Relaxation rate of a kinetically constrained three-state chain

In equilibrium the sites of an infinite chain independently hold 0, 1 or 2, with probabilities 1/4, 1/2 and 1/4. Site i is redrawn at rate 1 in the surroundings 0·1, 1·0, 1·1, 1·2, 2·1 (the dot is site i), and is frozen otherwise. Bound the generator's gap Δ.

All bounds are rounded outwards (lower ones down, upper ones up). The percentage width comes from the printed bounds.

Minus the generator is H = Σhᵢ, where hᵢ = g(1 − average over site i), and the rate g depends on the context, which is written with a dot for that site. A site with 1 on its right is always mobile, so that string can spread to free any site, and only constants are invariant.

On 2 free sites (in parentheses) between fixed ones, the nonzero blocks of H are
0(00,01,02,10,11,12,20,21,22)1 (and 3 more with this spectrum): [[3,−2,−1,0,0,0,0,0,0], [−1,5,−1,0,−2,0,0,−1,0], [−1,−2,3,0,0,0,0,0,0], [0,0,0,3,−2,−1,0,0,0], [0,−1,0,−1,4,−1,0,−1,0], [0,0,0,−1,−2,3,0,0,0], [0,0,0,0,0,0,3,−2,−1], [0,−1,0,0,−2,0,−1,5,−1], [0,0,0,0,0,0,−1,−2,3]]/4, characteristic polynomial x(x − 1)⁴(2x² − 4x + 1)², eigenvalues 0, (2 − √2)/2 (×2), 1 (×4), (2 + √2)/2 (×2)
0(01,10,11,12,21)0 (and 3 more with this spectrum): [[3,0,−2,0,−1], [0,3,−2,−1,0], [−1,−1,4,−1,−1], [0,−1,−2,3,0], [−1,0,−2,0,3]]/4, eigenvalues 0, 1/2, 1 (×2), 3/2
1(00,01,02,10,11,12,20,21,22)1: [[6,−2,−1,−2,0,0,−1,0,0], [−1,5,−1,0,−2,0,0,−1,0], [−1,−2,6,0,0,−2,0,0,−1], [−1,0,0,5,−2,−1,−1,0,0], [0,−1,0,−1,4,−1,0,−1,0], [0,0,−1,−1,−2,5,0,0,−1], [−1,0,0,−2,0,0,6,−2,−1], [0,−1,0,0,−2,0,−1,5,−1], [0,0,−1,0,0,−2,−1,−2,6]]/4, eigenvalues 0, 1 (×4), 2 (×4)

Upper bounds. A test function Σₓe^(ikx)uₓ gives Δ ≤ f/S, its Dirichlet form over its variance, per site. Below, [w] is 1 where the string w occurs and 0 elsewhere. For u = [000] at k = 0, f sums probability × rate × |change|² over one direction of each move that contributes: 00(1→0)1 1/64 × 1/4 × 1; 00(2→0)1 1/128 × 1/4 × 1; 1(1→0)00 1/64 × 1/4 × 1; 1(2→0)00 1/128 × 1/4 × 1. S is the Fourier sum of the covariances at all distances. The best few distinct bounds from each length of string, with k the best multiple of π/2 or π/3 for each u:
u | mean | covariance at distance 0, 1, … | k | S | f | Δ ≤
[0] | 1/4 | 3/16 | 0 | 3/16 | 9/64 | 3/4
[00] | 1/16 | 15/256, 3/256 | 0 | 21/256 | 3/64 | 4/7
[02] | 1/16 | 15/256, −1/256 | π | 17/256 | 3/64 | 12/17
[000] | 1/64 | 63/4096, 15/4096, 3/4096 | 0 | 99/4096 | 3/256 | 16/33
[020] | 1/64 | 63/4096, −1/4096, 3/4096 | π | 71/4096 | 3/256 | 48/71
Optimizing u on 1, 2, 3, 4, 5 sites (2, 6, 18, 54, 162 parameters, 0.2 s) gives Δ ≤ 3/4, 0.360, 0.218, 0.172, 0.146 at k = 0.

Lower bounds. Let εₘ be the least nonzero level of m consecutive terms with the worst fixed boundary. Terms more than 1 apart commute, so their products are ≥ 0, and ‖h‖ ≤ 1. Squaring the block and adding its translates, as Knabe did, then gives Δ ≥ (mεₘ − 1)/(m − 1), which no length below makes positive. More flexibly, a semidefinite program makes Σᵢⱼhᵢhⱼ/(m − |i − j|) − γΣhᵢ/m + Y⊗1 − 1⊗Y ≥ 0 on the block, where Y acts on the excited states of m − 1 terms, within each class of strings that they connect. Over all translates Y cancels and only distant products are missing, so H² ≥ γH and Δ ≥ γ.
m | largest matrix | εₘ ≥ | that boundary | unknowns in Y | γ | seconds
2 | 9 | 0.2928 | 0…1 | 15 | fails (≈ −0.37) | 0.02
3 | 27 | 0.1453 | 0…1 | 220 | 0.000685 | 0.1
4 | 81 | 0.1017 | 0…1 | 2439 | 0.0321 | 5
5 | 243 | 0.0816 | 0…1 | – | not run | 0.2

What mattered at m = 3. Each version of that inequality is limited by a worst block state (uncertified), whose products at distance 0, 1, … add up to about the best γ, in units of its energy. With Y = 0 it has 23, 54, 23% of its energy on successive terms (averaged over degenerate states), whereas Y forces equal shares.
version | % of its energy in the leading contexts | products by distance | γ
Y = 0 | 0·1: 25, 1·0: 25, 1·2: 25, 2·1: 25, the rest: 2 (100% in all before rounding) | 1.000, −1.307, 0.104 | none
no products beyond distance 1 | 0·1: 21, 1·0: 21, 1·2: 21, 2·1: 21, the rest: 15 (100% in all before rounding) | 1.000, −1.193 | none
full | 0·1: 22, 1·0: 22, 1·2: 22, 2·1: 22, the rest: 11 (100% in all before rounding) | 1.0000, −1.0322, 0.0329 | 0.000685

So 0.0321 ≤ Δ ≤ 0.146, a width of 78% of the upper bound.